The best order of 7 unequal inverse-square repellers in a linear harmonic trap

7 classical particles move on the x axis: 2 of kind A (charge q = 1, trap energy 0.5x²), 4 of kind B (charge q = 1, trap energy x²) and 1 of kind C (charge q = 2, trap energy 2x²). A pair at distance r adds qq′/r². Find the order in the ground state, and enclose its energy E₀.

Bounds, including the cost of other orders, are rounded outwards (lower ones down, upper ones up), and the closest rival's energy down and its slack up. Percentages come from the printed bounds.

Clusters first. Write each trap energy as kx²/2. The k total 14, so Lagrange's identity bounds the trap energy below by Σ_pairs kk′r²/28, and each pair can be minimized alone.
pair | number | energy | best r | minimum
AA | 1 | (1/28)r² + 1/r² | 2.3 | 0.3780
AB | 8 | (1/14)r² + 1/r² | 1.934 | 0.5345
AC | 2 | (1/7)r² + 2/r² | 1.934 | 1.0690
BB | 6 | (1/7)r² + 1/r² | 1.627 | 0.7559
BC | 4 | (2/7)r² + 2/r² | 1.627 | 1.5119
So E₀ ≥ 17.37. The sum of a triple's three such pair energies has the minimum (certified as below) ABA 1.604 (×4), ACA 2.699 (×1), ABB 2.114 (×12), ACB 3.464 (×8), BBB 2.777 (×4), BCB 4.408 (×6). Each pair lies in 5 triples, and dividing the total by 5 gives E₀ ≥ 19.95. The 35 clusters of 4, divided by 10, give 22.42. The 21 clusters of 5, divided by 10, give 24.52.

In a fixed order each pair energy is convex in x′ − x, so it lies above its tangent at trial positions, a constant force 2qq′/r³. The particles then decouple. With G the net force on one from the others, minimizing kx²/2 − Gx gives E ≥ E_trial − Σ (kx − G)²/(2k) for that whole order. Take ABBCBBA at −2.66, −1.66, −0.88, 0, 0.88, 1.66, 2.66. For each later particle, a row gives the distance, the pair energy and the force on that particle.
A₁ | 1, 1, 2 | 1.78, 0.3156, 0.355 | 2.66, 0.2827, 0.213 | 3.54, 0.0798, 0.045 | 4.32, 0.0536, 0.025 | 5.32, 0.0353, 0.013
B₂ | 0.78, 1.6437, 4.215 | 1.66, 0.7258, 0.874 | 2.54, 0.155, 0.122 | 3.32, 0.0907, 0.055 | 4.32, 0.0536, 0.025
B₃ | 0.88, 2.5826, 5.87 | 1.76, 0.3228, 0.367 | 2.54, 0.155, 0.122 | 3.54, 0.0798, 0.045
C₄ | 0.88, 2.5826, 5.87 | 1.66, 0.7258, 0.874 | 2.66, 0.2827, 0.213
B₅ | 0.78, 1.6437, 4.215 | 1.78, 0.3156, 0.355
B₆ | 1, 1, 2
particle | G | kx | slack
A₁ | −2.651 | −2.66 | 4.1×10⁻⁵
B₂ | −3.291 | −3.32 | 0.00021
B₃ | −1.834 | −1.76 | 0.0014
C₄ | 0 | 0 | 0
B₅ | 1.834 | 1.76 | 0.0014
B₆ | 3.291 | 3.32 | 0.00021
A₇ | 2.651 | 2.66 | 4.1×10⁻⁵
The rows' pair energies sum to 1.767 + 2.6688 + 3.1402 + 3.5911 + 1.9593 + 1, and the trap adds 14.1356. The minimum for ABBCBBA is therefore in [28.2586, 28.2620].

trial for ABBCBBA | lower | upper | gap/E₀
equal spacing 0.9 from −2.7, matched to the equilibrium | 23.8 | 28.7 | 17%
equilibrium rounded to 0.1 | 28.15 | 28.29 | 0.50%
equilibrium rounded to 0.01 | 28.2586 | 28.2620 | 0.012%
equilibrium rounded to 0.001 | 28.261825 | 28.261853 | 9.9×10⁻⁵%
Measured from the final upper bound, the cluster bounds leave 39%, 29%, 21% and 13%.

The closest rival, ABBBCBA, taken at −2.69, −1.7, −0.93, −0.22, 0.64, 1.6, 2.61, has the unbalanced forces −0.018, 0.071, −0.182, 0.069, 0.139, −0.084, 0.026, so it can't go below its energy less its slack, 28.465 − 0.016 = 28.449. Certifying all 54 orders (up to reflection) at their equilibria, in interval arithmetic, took 0.08 s. The table has the lowest 14 and the highest two.
rank | order | spacings | E, at least
1 | ABBCBBA | 1.00, 0.78, 0.88, 0.88, 0.78, 1.00 | 28.261848
2 | ABBBCBA | 0.99, 0.77, 0.71, 0.86, 0.96, 1.01 | 28.465
3 | ABBBBCA | 0.99, 0.76, 0.70, 0.70, 0.88, 1.23 | 29.122
4 | AABCBBB | 0.95, 0.84, 0.90, 0.86, 0.74, 0.83 | 29.48
5 | AABBCBB | 0.95, 0.83, 0.73, 0.86, 0.91, 0.84 | 29.51
6 | AACBBBB | 0.97, 1.03, 0.86, 0.70, 0.73, 0.83 | 29.88
7 | AABBBCB | 0.94, 0.82, 0.72, 0.70, 0.86, 1.03 | 29.94
8 | ABBCBAB | 1.00, 0.77, 0.88, 0.87, 0.77, 0.80 | 30.09
9 | ABBBCAB | 0.99, 0.76, 0.71, 0.85, 0.94, 0.81 | 30.27
10 | ABCBBAB | 1.01, 0.95, 0.86, 0.71, 0.76, 0.79 | 30.31
11 | ABACBBB | 0.98, 0.75, 0.89, 0.86, 0.73, 0.83 | 30.69
12 | ABABCBB | 0.97, 0.74, 0.72, 0.85, 0.90, 0.84 | 30.73
13 | AABBBBC | 0.94, 0.82, 0.72, 0.69, 0.70, 0.91 | 30.87
14 | ABBCABB | 0.99, 0.77, 0.87, 0.86, 0.72, 0.82 | 30.96
53 | BBABABC | 0.80, 0.69, 0.68, 0.66, 0.67, 0.88 | 35.70
54 | BBBAABC | 0.80, 0.70, 0.66, 0.66, 0.67, 0.88 | 36.12
The first equilibrium's energy is at most 28.261849. So 28.261848 ≤ E₀ ≤ 28.261849, and the ground state is ABBCBBA. Any inequivalent order costs at least 0.20 more, about 0.71% of E₀.